The mixture A₆B₄ in a one-dimensional trap, with contact forces

Six bosons A of mass 3 and four bosons B of mass 1 move in ℝ, each with p²/2m + ½mx² (ħ = ω = 1). A pair at distance r has V = 0.25δ(r) for AA, V = δ(r) for AB and V = 0.5δ(r) for BB. E is the ground-state energy.

Bounds, including those on the pairs' levels, are rounded outwards (lower ones down, upper ones up). The gap and its percentage come from the printed numbers.

The total mass is 18 + 4 = 22. Post's identity makes H − 1/2 a sum of pair terms ½wp² + ½kr² + V, with k = mm′/22 and w = (m + m′)²/(22mm′). For gδ(r) the lowest level is η√(wk), where 2Γ(¾ − η/2)/Γ(¼ − η/2) = −γ and γ = g/(w³k)^¼.
pair | number | k | w | √(wk) | γ | η | level ≥
AA | 15 | 9/22 | 2/11 | 0.27273 | 1.1227 | 0.92368 | 0.2519
AB | 24 | 3/22 | 8/33 | 0.1818 | 4.763 | 1.2873 | 0.2340
BB | 6 | 1/22 | 2/11 | 0.09091 | 3.889 | 1.2473 | 0.1133
So E ≥ 0.5 + 15 × 0.2519 + 24 × 0.2340 + 6 × 0.1133 = 10.5743.

The internal kinetic energy of A₆ and B₄ can be reshared, since any normalized mix of pᵢ − P/N, pⱼ − P′/N′ and two species' relative momentum is conjugate to r, with P and P′ their total momenta. A share s from N bosons of total mass M gives like pairs w = 4s/M, and n unlike pairs √w = Σ√(s(N − 1)²/Mn) + √((M + M′)²/22MM′n). A gives 0.61 (was 9/11) to AA and 0.39 (was 2/11) to AB; B gives 0.82 (was 9/11) to AB and 0.18 (was 2/11) to BB (20 ms to optimize).
pair | w, rounded down | √(wk) | γ | η | level ≥
AA | 0.61 × 2/9 ≥ 0.13555 | 0.2355 | 1.399 | 0.9844 | 0.2318
AB | [√(0.39 × 25/432) + √(0.82 × 3/32) + √(11/864)]² ≥ 0.29195 | 0.1995 | 4.143 | 1.2604 | 0.2514
BB | 0.18 × 1 ≥ 0.18000 | 0.09045 | 3.919 | 1.2489 | 0.1129
Now E ≥ 0.5 + 15 × 0.2318 + 24 × 0.2514 + 6 × 0.1129 = 10.6880.

From above take exp(−½Σar²), with a = 0.28 for AA, 0.032 for AB and 0.028 for BB. A pair has ⟨r²⟩ = (1/2)R and ⟨δ⟩ = 1/√(πR), where R is its resistance in a network of conductances a. Modes within A have stiffness 6 × 0.28 + 4 × 0.032 = 1.808 and within B have stiffness 6 × 0.032 + 4 × 0.028 = 0.304. Energies are rounded up.
pair | R | (1/4)a(1/m + 1/m′) | (1/4)kR | ⟨V⟩ | all such pairs
AA | 2/1.808 ≈ 1.106 | 0.0467 | 0.1132 | 0.1342 | 4.4115
AB | (5/6)/1.808 + (3/4)/0.304 + 1/0.7680 ≈ 4.230 | 0.0107 | 0.1443 | 0.2744 | 10.3056
BB | 2/0.304 ≈ 6.579 | 0.0140 | 0.0748 | 0.1100 | 1.1928
With the centre of mass, E ≤ 16.4099.

So 10.6880 ≤ E ≤ 16.4099. The gap 5.7219 is 62% of the trial state's Σ|⟨V⟩| = 9.26, and resharing gained little. Gaussians of the unrounded widths overshoot the reshared levels by totals of 0.6935 for AA, 4.4293 for AB and 0.4724 for BB, leaving 0.1267 for the trial state's extra kinetic energy and rounding.

Changing only AB gives:
V for AB | A's share to AB | Post | reshared | upper
−δ(r) | 0.94 | −44.497 | −25.984 | −8.077
0.5δ(r) | 0.28 | 9.890 | 9.925 | 12.839
2δ(r) | 0.47 | 11.008 | 11.242 | 22.258